Masses 1 and 1 with charges 1 and 2 in a 3D trap, at coupling 0.2

In the 3D continuum (ħ = 1), with no exchange symmetry imposed,
H = p₁²/2 + p₂²/2 + r₁²/2 + r₂² + 0.4/r₁₂.
Bound the lowest energy E.

Final and intermediate bounds are rounded outwards (lower ones down, upper ones up), with their coefficients rounded in the safe direction. Gaps come from the printed bounds.

1. No repulsion. Dropping the positive repulsion leaves independent oscillators, so E ≥ (3/2)(1 + √2) ≥ 3.6213.

2. Tangents. By convexity in r², g/r ≥ 3g/(2d) − gr²/(2d³):
d = 1.7: 0.4/r₁₂ ≥ 0.35294 − 0.082r₁₂²/2
The potential is then at least 0.35294 + Σ Kᵢⱼrᵢ·rⱼ/2, with K = [0.918, 0.082; 0.082, 1.918].

3. A sum of squares. For symmetric B and the mass matrix M, Σ ‖(∇ⱼ + (Br)ⱼ)ψ‖²/(2mⱼ) ≥ 0 says that the kinetic energy plus r·BM⁻¹Br/2 is at least (3/2)Σ Bᵢᵢ/mᵢ. B = [0.95, 0.04; 0.04, 1.38] leaves
K − BM⁻¹B = [0.0139, −0.0112; −0.0112, 0.012],
which is diagonally dominant, hence nonnegative. Dropping it, E ≥ 0.35294 + (3/2)(0.95 + 1.38) ≥ 3.8479.

4. A Gaussian trial state. In exp(−r·Cr/20), ⟨pᵢ²⟩ = 0.15Cᵢᵢ, and each Cartesian component has the covariance 5C⁻¹. A component of rᵢⱼ has the variance σ² = 5(C⁻¹ᵢᵢ + C⁻¹ⱼⱼ − 2C⁻¹ᵢⱼ), and ⟨1/rᵢⱼ⟩ = √(2/π)/σ. Take C = [9, 1; 1, 14], whose leading minors are 9, 125, with C⁻¹ = [14, −1; −1, 9]/125.
Kinetic energy: 0.075(9 + 14) = 1.725
Trap: (15/2)(14 + 2·9)/125 = 1.92
Repulsion: √(50/π)·(0.4/√25) ≤ 0.31916
So E ≤ 1.725 + 1.92 + 0.31916 ≤ 3.9642.

Result: 3.8479 ≤ E ≤ 3.9642. The gap is 33.9% of the trial energy's rise above step 1, 0.3429.

Second case. With no exchange symmetry imposed,
H = p₁²/2 + p₂²/2 + r₁²/2 + r₂² + 1/r₁₂.

1. No repulsion. As in the last case.

2. Tangents. By convexity in r², g/r ≥ 3g/(2d) − gr²/(2d³):
d = 1.7: 1/r₁₂ ≥ 0.88235 − 0.204r₁₂²/2
The potential is then at least 0.88235 + Σ Kᵢⱼrᵢ·rⱼ/2, with K = [0.796, 0.204; 0.204, 1.796].

3. A sum of squares. B = [0.88, 0.09; 0.09, 1.33] leaves
K − BM⁻¹B = [0.0135, 0.0051; 0.0051, 0.019],
which is diagonally dominant, hence nonnegative. Dropping it, E ≥ 0.88235 + (3/2)(0.88 + 1.33) ≥ 4.1973.

4. A Gaussian trial state. Take C = [9, 1; 1, 13], whose leading minors are 9, 116, with C⁻¹ = [13, −1; −1, 9]/116.
Kinetic energy: 0.075(9 + 13) = 1.65
Trap: (15/2)(13 + 2·9)/116 ≤ 2.00432
Repulsion: √(46.4/π)·(1/√24) ≤ 0.78448
So E ≤ 1.65 + 2.00432 + 0.78448 = 4.4388.

Result: 4.1973 ≤ E ≤ 4.4388. The gap is 29.5% of the trial energy's rise above step 1, 0.8175.

Third case. With no exchange symmetry imposed,
H = p₁²/2 + p₂²/2 + r₁²/2 + r₂² + 2/r₁₂.

1. No repulsion. Dropping the positive repulsion leaves independent oscillators, so E ≥ (3/2)(1 + √2) ≥ 3.621.

2. Tangents. By convexity in r², g/r ≥ 3g/(2d) − gr²/(2d³):
d = 1.9: 2/r₁₂ ≥ 1.5789 − 0.292r₁₂²/2
The potential is then at least 1.5789 + Σ Kᵢⱼrᵢ·rⱼ/2, with K = [0.708, 0.292; 0.292, 1.708].

3. A sum of squares. B = [0.82, 0.14; 0.14, 1.29] leaves
K − BM⁻¹B = [0.016, −0.0034; −0.0034, 0.0243],
which is diagonally dominant, hence nonnegative. Dropping it, E ≥ 1.5789 + (3/2)(0.82 + 1.29) ≥ 4.743.

4. A Gaussian trial state. Take C = [8, 2; 2, 13], whose leading minors are 8, 100, with C⁻¹ = [13, −2; −2, 8]/100.
Kinetic energy: 0.075(8 + 13) = 1.575
Trap: (15/2)(13 + 2·8)/100 = 2.175
Repulsion: √(40/π)·(2/√25) ≤ 1.4273
So E ≤ 1.575 + 2.175 + 1.4273 ≤ 5.178.

Result: 4.743 ≤ E ≤ 5.178. The gap is 27.9% of the trial energy's rise above step 1, 1.557.